Hydrogen in a lens-shaped cavity and an electric field

Hard paraboloids keep an electron to r + z < 2 and r − z < 8, with H = −½∇² − 1/r − 0.2z, in atomic units. Enclose E, the lowest level with L_z = 1, in the 3D continuum.

Bounds are rounded outwards (lower ones down, upper ones up), as are the least and greatest ratios before they are added. Gaps come from the printed numbers.

The cavity runs from z = −4 to 1, so the free atom gives E ≥ −0.125 − 0.2.

With ξ = r + z, η = r − z and ψ = (x + iy) f(ξ)g(η), r(H − ε)ψ/ψ = α(ξ) + β(η) − 1, where
  αf = −ξf″ − 2f′ + (−0.05ξ² − ½εξ)f,
  βg = −ηg″ − 2g′ + (0.05η² − ½εη)g.
For positive f and g that vanish at the wall, min α + min β ≥ 1 proves E ≥ ε, and max α + max β ≤ 1 proves E ≤ ε, since (H − ε)ψ/ψ then has one sign (Barta). Put ξ = 2t in f and η = 8t in g, with derivatives in t from now on. When a quotient's numerator and denominator are expanded in t^j(1 − t)^(n − j), it is a weighted mean of the ratios of their coefficients.

At ε = 0.8:
  αf = −½t f″ − f′ − (0.8t + 0.2t²)f, and a finite α needs f″(1) = −2f′(1),
  f = (1 − t)(2 − t) = 2 − 3t + t²,
  α = (3 − 1.6t + 0.4t² + 0.2t³)/(2 − t),
  with ratios 3/2 ≈ 1.500, 7.4/5 ≈ 1.480, 6.2/4 ≈ 1.550, 2/1 ≈ 2.000.
  βg = −0.125t g″ − 0.25g′ − (3.2t − 3.2t²)g, and a finite β needs g″(1) = −2g′(1),
  g = (1 − t)(1 + 2t − 3t² + t³) = 1 + t − 5t² + 4t³ − t⁴,
  β = (−0.25 + 0.3t − 5.7t² + 16t³ − 12.8t⁴ + 3.2t⁵)/(1 + 2t − 3t² + t³),
  with ratios −0.25/1 ≈ −0.250, −0.95/7 ≈ −0.136, −7/15 ≈ −0.467, −1.8/14 ≈ −0.129, 2.05/6 ≈ 0.342, 0.75/1 ≈ 0.750.
Since 1.48 − 0.47 > 1, E ≥ 0.8.

At ε = 1.02:
  αf = −½t f″ − f′ − (1.02t + 0.2t²)f,
  f = (1 − t)(18 − 8t − 2t² + t³) = 18 − 26t + 6t² + 3t³ − t⁴,
  α = (26 − 10.36t − 5.44t² + 3.64t³ − 0.62t⁴ − 0.2t⁵)/(18 − 8t − 2t² + t³),
  with ratios 26/18 ≈ 1.4444, 119.64/82 ≈ 1.4590, 213.12/146 ≈ 1.4597, 185.16/127 ≈ 1.4580, 78.9/54 ≈ 1.4611, 13.02/9 ≈ 1.4467.
  βg = −0.125t g″ − 0.25g′ − (4.08t − 3.2t²)g,
  g = (1 − t)(3 + 10t − 4t² − 20t³ + 21t⁴ − 6t⁵) = 3 + 7t − 14t² − 16t³ + 41t⁴ − 27t⁵ + 6t⁶,
  β = (−1.75 − 3.49t + 1.55t² − 21.43t³ + 100.3t⁴ − 149.68t⁵ + 91.68t⁶ − 19.2t⁷)/(3 + 10t − 4t² − 20t³ + 21t⁴ − 6t⁵),
  with ratios −1.75/3 ≈ −0.5833, −15.74/31 ≈ −0.5077, −56.14/119 ≈ −0.4718, −127.28/215 ≈ −0.5920, −100.97/206 ≈ −0.4901, −50.96/110 ≈ −0.4633, −17.94/32 ≈ −0.5606, −2.02/4 ≈ −0.5050.
Since 1.462 − 0.463 < 1, E ≤ 1.02.

Polynomials fitted to flatten α and β do better, and are checked exactly. Numerical solutions guide the fits and each ε. The ranges are taken at ε ≈ E, and gaps are relative to the rise 1.11 above the free level. Degree 2 gave no enclosure.
degree | range of α | range of β | lower | upper | relative gap | seconds
3 | 0.15 | 1.1 | 0.86 | 1.51 | 0.59 | 0.1
4 | 0.0023 | 0.15 | 0.95 | 1.06 | 0.099 | 0.2
6 | 4.6e-5 | 0.017 | 0.9850 | 0.9937 | 0.0078 | 0.1
8 | 2.6e-7 | 0.0014 | 0.98886 | 0.98958 | 6.5e-4 | 0.2
11 | 9.5e-12 | 6.1e-6 | 0.9892051 | 0.9892083 | 2.9e-6 | 0.2
15 | 4.6e-15 | 3.0e-9 | 0.9892066643 | 0.9892066660 | 1.5e-9 | 0.2
α and β approach the separation constants 1.466 and −0.466 (uncertified).

Varying the coefficient of z:
coefficient of z | lower | upper
0.2 | 0.26428 | 0.26429
0 | 0.65100 | 0.65101
−0.2 | 0.98920 | 0.98921
−0.4 | 1.27436 | 1.27437
E is concave in that coefficient, so at −0.2 the chords give −1.70 ≤ ⟨z⟩ ≤ −1.42.